Raising a 2-RDM bound without knowing the answer: 6 electrons in 5 orbitals of the cation CC(C)N=[OH+]

The cation C₃H₈NO⁺ (SMILES CC(C)N=[OH+], with its heavy atoms numbered from the left). Bond lengths in Å: O–H13 0.98. We keep 6 electrons in 5 atom-centred combinations of RHF/6-31G* orbitals, and freeze the other 34. They are 1 = sp(O→H13), 2 = s(H13), 3 = sp(N), 4 = p(O), 5 = p(N).

H = Σ h_pq E_pq + ½ Σ (pq|rs)(E_pq E_rs − δ_qr E_ps), where E_pq = a_p†a_q + b_p†b_q, and a and b annihilate up and down electrons. Our bounds are for this finite model, defined by these rounded integrals, with h_pq = h_qp, (pq|rs) = (qp|rs) = (rs|pq) and all others zero. Repulsion integrals under 2 were replaced by their mean field. All energies are in millihartree.
h11 = −3986, h22 = −2542, h33 = −3065, h44 = −3479, h55 = −2609, h12 = −466, h13 = −37, h14 = 8, h15 = 9, h23 = −14, h24 = −1, h25 = 2, h34 = 7, h35 = 33, h45 = −107
(11|11) = 1077, (11|22) = 552, (11|33) = 332, (11|44) = 793, (11|55) = 327, (22|22) = 782, (22|33) = 265, (22|44) = 426, (22|55) = 244, (33|33) = 811, (33|44) = 333, (33|55) = 617, (44|44) = 797, (44|55) = 342, (55|55) = 645
(12|12) = 20, (14|14) = 83, (24|24) = 6, (35|35) = 73, (45|45) = 4
(11|12) = 2, (11|13) = −12, (11|15) = −3, (11|23) = −8, (11|34) = 3, (11|35) = −7, (11|45) = −8, (22|12) = 43, (22|13) = −5, (22|23) = −16, (22|24) = −2, (22|35) = −5, (33|12) = 4, (33|14) = −2, (33|23) = 6, (33|25) = 3, (33|45) = −11, (44|12) = −14, (44|13) = −3, (44|14) = −2, (44|15) = −2, (44|23) = −4, (44|34) = 2, (44|35) = −7, (44|45) = −4, (55|13) = 2, (55|23) = 3, (55|25) = 3, (55|34) = −3, (55|35) = 8, (55|45) = −9
(14|15) = −3, (14|24) = 5, (14|34) = −2, (14|35) = 6, (24|35) = 3, (34|35) = −4, (35|45) = −3

We want a good lower bound on the energy E of the lowest singlet, and will compare with a trial state only at the end. The variational 2-RDM (two-electron reduced density matrix) lower bound, or bootstrap, is a semidefinite program. Its unknowns are the one- and two-body moments (expectation values), and it minimizes ⟨H⟩ under conditions that the true state meets. The moments that it finds, the minimizer, need not be those of any state. They can be taken real, and averaged over spin rotations. We start with the sum rules ⟨N⟩ = 6, ⟨E_pq N⟩ = 6⟨E_pq⟩ and ⟨S²⟩ = 0, and with ⟨O†O⟩ ≥ 0 for every O that removes two electrons (the P condition), adds two (Q) or moves one (G). At each step we try further conditions, going on to larger ones, up to a limit, if none gains much. We shortlist them by their results, and from that list keep the cheapest that gains at least three quarters as much as the best.

For orbital 1, say, α1 = a1†a1, β1 = b1†b1, α1′ = 1 − α1, n1 = E11, m1 = 2 − n1, q1 = n1 − 1, S1 is its spin, and z1 and s1 project on zero and single occupation. Numbers are computed in floating point unless they are called proved. Proved bounds are rounded outwards. Unproved energies and gains can be off by 1 in their last digit, as we round them so that they add up. Working uses the printed numbers, an expectation value given without working uses the unrounded moments, and a 0 may be a small number rounded.

Step 1. P, Q and G give −13562.360. We show a few of the moments, rounded, in units of 10⁻⁵.
moment | meaning | minimizer
q1 | excess electrons in sp(O→H13) | 42408
q2 | excess electrons in s(H13) | −42267
n5 | electrons in p(N) | 29627
q1q2 | excess electrons in sp(O→H13) times excess electrons in s(H13) | −52751
m4n5 | holes in p(O) times electrons in p(N) | 29469
q1n5 | excess electrons in sp(O→H13) times electrons in p(N) | 14795
S1·S2 | spin correlation of sp(O→H13) and s(H13) | −35309
S4·S5 | spin correlation of p(O) and p(N) | −20306
S1·S4 | spin correlation of sp(O→H13) and p(O) | 686
E21 | an electron from sp(O→H13) to s(H13) | 88855
E54 | an electron from p(O) to p(N) | 67516
E21² | a pair from sp(O→H13) to s(H13) | 31191

Erdahl's T1 condition is ⟨O†O + OO†⟩ ≥ 0 for any sum O of products of three annihilators. The three-body terms cancel. T2 is like T1, but for products of a creator followed by two annihilators. The negative eigenvalues of the whole T1 matrix, over spin orbitals, add up to −1198 in those units, with most weight on products of the orbitals 124 (19%), 355 (18%), 455 (14%) and 122 (7%). Those of T2 add up to −11431, led by 4†35 (5%), 5†12 (5%), 4†45 (4%) and 3†45 (3%).

To find the numbered tests, we scan thousands of simple inequalities at the minimizer, and pick a few that it breaks, favouring short ones with a large estimated gain.

(1) X = α5 + β5 − α3′ − α4′ takes integer values, so X(X − 1) ≥ 0.
⟨½X(X − 1)⟩ = ⟨α3′ + α4′ + α3′α4′ − α3′α5 − α3′β5 − α4′α5 − α4′β5 + α5β5⟩ = 743 + 14141 + 62 − 732 − 734 − 14136 − 599 + 1212 = −43, which is impossible.

(2) This tests the amplitude for moving an electron from p(O) to p(N) with the T2 operators u = b4†a3a5 and v = b5†a3a5, writing (u,v) for ⟨u†v + vu†⟩.
(u,u) = ⟨α3β4′α5 + α3′β4α5′⟩ = ⟨α3′ − α3′β4′ − α3′α5 + β4′α5⟩ = 743 − 109 − 732 + 599 = 501
(v,v) = ⟨α3α5β5′ + α3′α5′β5⟩ = ⟨α5 − α3′α5 + α3′β5 − α5β5⟩ = 14813 − 732 + 734 − 1212 = 13603
(u,v) = ⟨b5†b4α3′ − b5†b4α5⟩ = −24 − 2784 = −2808
For O = 5u + v, (O,O) = 25(501) + 13603 + 10(−2808) = −1952, which is impossible.

T2′ extends T2 by letting each of its two squares add its own single annihilators, on any of the same orbitals, to O. Braces limit O to some orbitals. Three sets in braces give the orbitals for each of O's three factors. Doublet or quartet limits O to that spin. We can ask that a few orbitals have a positive reduced density matrix, with only the electron numbers and spins that the other orbitals can complete. Its higher moments are new unknowns, shared with any other condition on those orbitals.
A condition's cost is its number of Lagrange multipliers: one for an equation or inequality, and r(r + 1)/2 for each spin block with r rows, which makes 1000 for P, Q and G. Its least eigenvalue is that of its matrix at the current minimizer, in the moments' units, with a row for each distinct product of operators. Its gain is the rise in the bound when we add it and solve again. A density matrix has a row for each allowed state. Higher moments are chosen to make the least eigenvalue as large as possible, even where kept conditions share them.
To search for good orbitals for a type of condition, we estimate the gains of many choices, solve with up to three of the most promising, and list the best. Other candidates may just take the orbitals of a numbered test. In all we solve with 30 conditions, and list 12. From a long list like this one we also drop some at random, but never the best of all.
condition | cost | least eigenvalue | gain
(1) alone | 1 | – | 0.062
(2) with any coefficients | 3 | −76 | 0.061
quartet T1 on {1,2,3,4} | 10 | 4.8 | 0.000
density matrix of {1,2} | 15 | 0.49 | 0.000
(1) for every choice of orbitals | 30 | – | 0.062
T2′ on {5}†{1}{2} | 37 | −42 | 0.062
T1 on {3,4,5} | 37 | −109 | 0.168
T2 on {4,5}†{1,2}{1,2} | 39 | −133 | 0.168
(2) for every choice of orbitals | 60 | – | 0.080
density matrix of {1,2,4} | 91 | −11 | 0.374
T2 on {1,4,5}†{3}{2,5} | 99 | −92 | 0.116
T1 on {1,5}{2,4}{1,2,4,5} | 146 | −113 | 0.190
We keep the density matrix of {1,2,4}, and the bound rises to −13561.986.

Step 2. From here on we mostly pick moments that have changed a lot, or that a test below depends on.
moment | meaning | last minimizer | minimizer
m3 | holes in sp(N) | 1485 | 1371
S1·S4 | spin correlation of sp(O→H13) and p(O) | 686 | 584
S3·S4 | spin correlation of sp(N) and p(O) | −70 | 13
E13 | an electron from sp(N) to sp(O→H13) | 534 | 683
E43² | a pair from sp(N) to p(O) | −1184 | −1225

The negative eigenvalues of T1 add up to −659, led by 455 (20%), 355 (16%), 345 (10%) and 122 (8%). Those of T2 add up to −8253, led by 3†45 (5%), 5†12 (5%), 4†35 (4%) and 4†45 (4%).

(3) An orbital that is empty or doubly occupied acts as a spin ½ (Anderson's pseudospin), which adding a pair flips. W = ¼[(n3 − 1)(n4 − 1) − (E34² + E43²)] is a product of the pseudospins of sp(N) and p(O). It is ¼ or −¾ if neither is singly occupied, and otherwise 0. So W ≤ ¼(1 − s4).
⟨¼(1 − s4) − W⟩ = ⟨¼ m3 + ½ z4 − ¼ m3m4 + ½ E43²⟩ = ¼(1371) + ½(616) − ¼(216) + ½(−1225) = −15.75, which is impossible.

(4) This tests the amplitude for moving an electron from p(O) to p(N) with the T2′ operators u = b4†b3a5, v = b5†b3a5 and w = α3′a5.
(u,u) = ⟨β3β4′α5 + β3′β4α5′⟩ = ⟨β3′ − β3′β4′ − β3′α5 + β4′α5⟩ = 685 − 58 − 678 + 629 = 578
(v,v) = ⟨β3α5β5′ + β3′α5′β5⟩ = ⟨α5 − β3′α5 + β3′β5 − α5β5⟩ = 14713 − 678 + 682 − 1254 = 13463
(w,w) = ⟨α3′α5 + α3′α5′⟩ = ⟨α3′⟩ = 685
(u,v) = ⟨b5†b4β3′ − b5†b4α5⟩ = −8 − 2836 = −2844
(u,w) = ⟨b4†b3α3′⟩ = −58
(v,w) = ⟨b5†b3α3′⟩ = −19
For O = 14u + 3v + w, (O,O) = 196(578) + 9(13463) + 685 + 84(−2844) + 28(−58) + 6(−19) = −5494, which is impossible.

We solve with 18 conditions, and list 10.
condition | cost | least eigenvalue | gain
density matrix of {3,4} | 15 | −8.3 | 0.020
(3) for every choice of orbitals | 20 | – | 0.018
quartet T1 | 55 | 0 | 0.000
T2′ on {4,5}†{5}{3,5} | 81 | −33 | 0.032
density matrix of {3,4,5} | 91 | −4.9 | 0.129
T1 on {1,3,4,5} | 220 | −52 | 0.172
T2 on {4,5}†{1,2}{2,4,5} | 308 | −75 | 0.163
quartet T2 on {1,4,5}†{1,3,4,5}{2,3,4,5} | 465 | −90 | 0.416
density matrix of {1,3,4,5} | 475 | −8.7 | 0.523
T2 on {4,5}†{1,2,3}{3,4,5} | 731 | −85 | 0.224
We keep quartet T2 on {1,4,5}†{1,3,4,5}{2,3,4,5}, and the bound rises to −13561.570.

Step 3. The unit is now 10⁻⁴.
moment | meaning | last minimizer | minimizer
m3m4 | holes in sp(N) times holes in p(O) | 22 | 3
q2m3 | excess electrons in s(H13) times holes in sp(N) | −12 | −39
S2·S4 | spin correlation of s(H13) and p(O) | −63 | −55
E21 | an electron from sp(O→H13) to s(H13) | 8887 | 8891
E14E24 | electrons from p(O) to sp(O→H13) and from p(O) to s(H13) | 122 | 85

The negative eigenvalues of T1 add up to −16, led by 455 (22%), 355 (16%), 122 (11%) and 123 (6%). Those of T2 add up to −109, led by 5†12 (11%), 3†45 (4%), 2†15 (4%) and 3†35 (3%).

We solve with 16 conditions, and list 9.
condition | cost | least eigenvalue | gain
quartet T1 | 55 | 0 | 0.000
T1 on {2,3}{1,2,4}{1,3,4} | 181 | −0.67 | 0.027
density matrix of {1,3,4,5} | 475 | −0.18 | 0.113
all of T1 | 875 | −2.9 | 0.072
T2 on {1,2,5}†{1,2,4}{1,2,5} | 1074 | −2.4 | 0.003
T2 on {3,4,5}†{1,2,4}{1,2,3,4,5} | 2394 | −2.0 | 0.031
T2′ on {1,3,4,5} | 2928 | −2.1 | 0.068
T2′ on {1,2,3,4,5}†{1,4,5}{2,4,5} | 3705 | −3.1 | 0.105
T2 on {1,2,3,4,5}†{1,2,5}{2,3,4,5} | 6085 | −3.7 | 0.128
We keep the density matrix of {1,3,4,5}, and the bound rises to −13561.457.

Step 4.
moment | meaning | last minimizer | minimizer
S1·S4 | spin correlation of sp(O→H13) and p(O) | 51 | 48
S1·S5 | spin correlation of sp(O→H13) and p(N) | −55 | −51
S2·S4 | spin correlation of s(H13) and p(O) | −55 | −51
E21 | an electron from sp(O→H13) to s(H13) | 8891 | 8893
E23 | an electron from sp(N) to s(H13) | −56 | −47

The negative eigenvalues of T1 add up to −4, led by 123 (12%), 455 (10%), 124 (10%) and 355 (10%). Those of T2 add up to −30, led by 5†12 (8%), 3†35 (5%), 2†15 (5%) and 3†45 (5%).

The Brillouin conditions are ⟨[H, E_pq]⟩ = 0, which holds in any eigenstate.
We solve with 7 conditions, and list 6.
condition | cost | least eigenvalue | gain
Brillouin conditions | 10 | – | 0.005
density matrix of {1,2,3,5} | 475 | −0.10 | 0.040
quartet T2 on {1,2,3,4}†{1,3,4,5}{2,3,4,5} | 820 | −0.68 | 0.014
all of T1 | 875 | −1.0 | 0.011
T2 on {1,2,3,4,5}†{1,2,5}{2,3,4,5} | 6085 | −1.2 | 0.031
all of T2 | 9150 | −1.6 | 0.040
We keep the density matrix of {1,2,3,5}, and the bound rises to −13561.417.

We stop here, as the conditions' gains have become small next to their total so far.

How much is still missing? The bound has risen by 0.943, while the sum of T2's negative eigenvalues, in units of 10⁻⁴, has gone from −1143 to −4. But that sum can't see what T2 itself misses, so a small one doesn't mean a small gap. To know, we need an upper bound.
A configuration lists the number of electrons in each orbital. The upper bound comes from a trial state, here the lowest singlet eigenvector, at −13561.416. Its main configurations, with their weights rounded down, are 11220 35.2%, 20220 32.5%, 20211 14.5%, 11211 11.2%, 02220 4.2%, 02211 0.95%. So the gap was 0.944 and is now 0.001, with over 99% of it closed.

These four additions cost 1506. Leaving out each addition in turn would lose 0.000, 0.001, 0.055 and 0.040. So the density matrix of {1,2,4} could now be dropped. For comparison, P, Q and G would leave 0.205 with all of T1 at a cost of 875, or 0.003 with all of T2′ at a cost of 10455.

For the conditions that we kept, the Lagrange multipliers write H as a constant plus terms with nonnegative expectation values (a sum-of-squares certificate, too long to print). Rounding them and the trial state, checking in exact arithmetic and rounding the result outwards proves −13561.417 ≤ E ≤ −13561.415.
Evaluating the certificate in the trial state shows where the remaining gap is, rounded so as to add up: 0.001 in G. The other conditions have under 0.001 each.